Exactly solvable pieces for the mixed-spin (1, 2) Heisenberg model on the triangle-decorated hyperhoneycomb lattice, J = (1, 1, 1, 1)

Spins 1 (A and C sites) and 2 (B sites) sit on the infinite hyperhoneycomb lattice with an extra site joined to both ends of every bond. Its 3D cell has ten sites (A1 to A4, B1, B2, C1 to C4), and A4(0,0,1) is A4 shifted by (0,0,1) cells. Each cell's 18 bonds form four symmetry classes:
class 1, J₁ = 1: A1–A4(0,0,1), A2–A3 (original bonds, making dimers)
class 2, J₂ = 1: A1–B1, A2–B2, A3–B2, A4–B1(0,0,−1) (making three-site paths)
class 3, J₃ = 1: A1–A2, A1–A2(0,1,0), A3–A4, A3–A4(1,0,0) (original bonds, making chains)
class 4, J₄ = 1: A1–C1, A1–C2, A2–C1, A2–C2(0,−1,0), A3–C3(1,0,0), A3–C4, A4–C3, A4–C4 (making chains)
H = Σ J Sᵢ·Sⱼ counts each bond once, with ħ = 1. Bound the ground-state energy per site, e.

Decimal bounds are rounded outwards (lower ones down, upper ones up). Gaps and percentages come from the printed numbers.

Let cₖ be the mean of ⟨S·S⟩ over class k. The classes have 1/5, 2/5, 2/5 and 4/5 bonds per site, so e = (1/5)c₁ + (2/5)c₂ + (2/5)c₃ + (4/5)c₄. An operator inequality on a small piece, averaged over its symmetry copies, constrains c₁, c₂, c₃ and c₄ in any state. Minimizing e under such constraints gives a lower bound. A piece's sites are numbered as listed, and a sum of spins shares its letter with its quantum number.

Single bonds allow −2 ≤ c₁, c₃, c₄ ≤ 1 for spins 1 and 1 and −3 ≤ c₂ ≤ 2 for spins 1 and 2, so e ≥ −4, with the optimum c = (−2, −3, −2, −2).

Stars.
(a) On the four-arm star {A1, C1, C2, A4(0,0,1), B1}, K = S₂+S₃+S₄+S₅ and T = S₁+K give S₁·K = (1/2)T(T+1) − (1/2)K(K+1) − 1, with minimum −6 at (K, T) = (5, 4) (next −5 at (4, 3), then −4 at (3, 2)). Its bonds 1–4 (class 1), 1–5 (class 2) and 1–2, 1–3 (class 4) give c₁ + c₂ + 2c₄ ≥ −6, which the last optimum's −9 violates.
(b) On the five-arm star {A1, A2, C1, C2, A2(0,1,0), B1}, K = S₂+…+S₆ and T = S₁+K give S₁·K = (1/2)T(T+1) − (1/2)K(K+1) − 1, with minimum −7 at (K, T) = (6, 5) (next −6 at (5, 4), then −5 at (4, 3)). Its bonds 1–6 (class 2), 1–2, 1–5 (class 3) and 1–3, 1–4 (class 4) give c₂ + 2c₃ + 2c₄ ≥ −7, which the last optimum's −11 violates.
By (a) and (b), e = (1/5)(c₁ + c₂ + 2c₄) + (1/5)(c₂ + 2c₃ + 2c₄) ≥ −6/5 − 7/5 = −13/5, now at c = (−1, −3, −1, −1).

Simplices.
(c) On the triangle {A1, A4(0,0,1), B1}, T = S₁+S₂+S₃ gives S₁·S₂ + S₁·S₃ + S₂·S₃ = (1/2)T(T+1) − 5, with minimum −5 at T = 0 (next −4 at 1, then −2 at 2). Its bonds 1–2 (class 1) and 1–3, 2–3 (class 2) give c₁ + 2c₂ ≥ −5, which the last optimum's −7 violates.
(d) On the triangle {A1, A2, C1}, T = S₁+S₂+S₃ gives S₁·S₂ + S₁·S₃ + S₂·S₃ = (1/2)T(T+1) − 3, with minimum −3 at T = 0 (next −2 at 1, then 0 at 2). Its bonds 1–2 (class 3) and 1–3, 2–3 (class 4) give c₃ + 2c₄ ≥ −3, which the last optimum's −3 just meets.
By (c) and (d), e = (1/5)(c₁ + 2c₂) + (2/5)(c₃ + 2c₄) ≥ −1 − 6/5 = −11/5, now at c = (1, −3, −1, −1).

Pieces with weighted inner bonds.
(e) On the bow tie {A1, A4(0,0,1), B1, A2, C1}, K = S₂+S₃, L = S₄+S₅, M = K+L and T = S₁+M give 2S₁·M + 2S₄·S₅ + S₂·S₃ = T(T+1) − M(M+1) + L(L+1) + (1/2)K(K+1) − 10, with minimum −11 at (K, L, M, T) = (1, 0, 1, 0), (1, 1, 2, 1), (2, 0, 2, 1) and (2, 1, 3, 2) (next −10 at (3, 0, 3, 2) and (3, 1, 4, 3)). Its bonds 1–2 (class 1), 1–3, 2–3 (class 2), 1–4 (class 3) and 1–5, 4–5 (class 4), counted with their weights, give 2c₁ + 3c₂ + 2c₃ + 4c₄ ≥ −11, which the last optimum's −13 violates.
(f) On the 6-site piece {A1, B1, A2, C1, C2, A2(0,1,0)}, K = S₃+S₄, L = S₅+S₆, M = S₂+K+L and T = S₁+M give S₁·M + S₅·S₆ + S₃·S₄ = (1/2)T(T+1) − (1/2)M(M+1) + (1/2)L(L+1) + (1/2)K(K+1) − 5, with minimum −7 at (K, L, M, T) = (0, 0, 2, 1), (0, 1, 3, 2) and (1, 1, 4, 3) (next −6), up to swapping like groups of sites. Its bonds 1–2 (class 2), 1–3, 1–6 (class 3) and 1–4, 1–5, 3–4, 5–6 (class 4) give c₂ + 2c₃ + 4c₄ ≥ −7, which the last optimum's −9 violates.
By (e) and (f), e = (1/10)(2c₁ + 3c₂ + 2c₃ + 4c₄) + (1/10)(c₂ + 2c₃ + 4c₄) ≥ −11/10 − 7/10 = −9/5, now at c = (1, −3, 0, −1).

Trial states give upper bounds.
Point the spins in a plane, with A1 at 0°, A2 at 120°, A3 at 120°, A4 at 0°, B1 at 180°, B2 at 300°, C1 at 240°, C2 at 240°, C3 at 240°, C4 at 240° in every cell. Then c₁ = cos 0°, c₂ = 2cos 180°, c₃ = cos 120° and c₄ = cos 120°, so e ≤ −6/5 = −1.2.
Put B1, B2, C1, C2, C3 and C4 down and A1, A2, A3 and A4 up in every cell. Then 0 of 2, 4 of 4, 0 of 4 and 8 of 8 bonds are antiparallel, so c = (1, −2, 1, −1) and e ≤ −1.
On each antiparallel bond, with i up and j down, now apply exp(−2iθ SˣᵢSʸⱼ), and write s = sin θ, u = cos θ. These gates commute, and a partner of spin S shortens a site's mean spin by u^(2S). Summing 2S over a site's partners gives m = 8 (A1, A2, A3, A4) and 4 (B1, B2, C1, C2, C3, C4). With g = uᵐ⁻¹, a gated bond's ⟨S·S⟩ is multiplied by gᵢgⱼ + s(gᵢ + gⱼ), and any other's by u^(2S) for each partner that its ends don't share:
  c₁ = u⁸
  c₂ = −2u¹⁰ − 2su³ − 2su⁷
  c₃ = u¹²
  c₄ = −u¹⁰ − su³ − su⁷
At s = 0.25, c ≈ (0.77248, −2.30116, 0.67893, −1.15058) and e ≤ −1.4148.
Or isolate the 5-site pieces {A1, C1, C2, A4(0,0,1), B1} and {A3, C4, C3(1,0,0), A2, B2}, repeated in every cell. Rotation-averaged ground states make all other bonds vanish. On {A1, C1, C2, A4(0,0,1), B1}, K = S₄+S₅, L = S₂+S₃+K and T = S₁+L give S₁·L + S₄·S₅ = (1/2)T(T+1) − (1/2)L(L+1) + (1/2)K(K+1) − 5, with minimum −7 at (K, L, T) = (1, 3, 2). So e ≤ (−2 × 7)/10 = −7/5 = −1.4.

Each row keeps the pieces above it, except in the last column. Gaps run from the exact fractions above to the −1.4148 of the gated state, relative to its magnitude.
pieces added | inequalities kept for these pieces (the strongest for each left side) | e ≥ | gap | e ≥ from these and single bonds
single bonds | 8 | −4.0000 | 183% | −4.0000
stars | 29 | −2.6000 | 84% | −2.6000
simplices | 2 | −2.2000 | 55% | −2.2000
pieces with weighted inner bonds | 95 | −1.8000 | 27% | −1.8000
Of the inequalities kept in all rows together, 120 aren't printed above, as no bound in the table needs them.

So −1.8000 ≤ e ≤ −1.4148. The gated state leaves slack 2.3970 in (e) and 1.4544 in (f). Multiplied by 1/10 and 1/10, that is 62% and 38% of the gap of 0.3852. With e ≤ −1.4148, the inequalities above force c₂ ≤ 0.463; c₄ ≤ 0.482.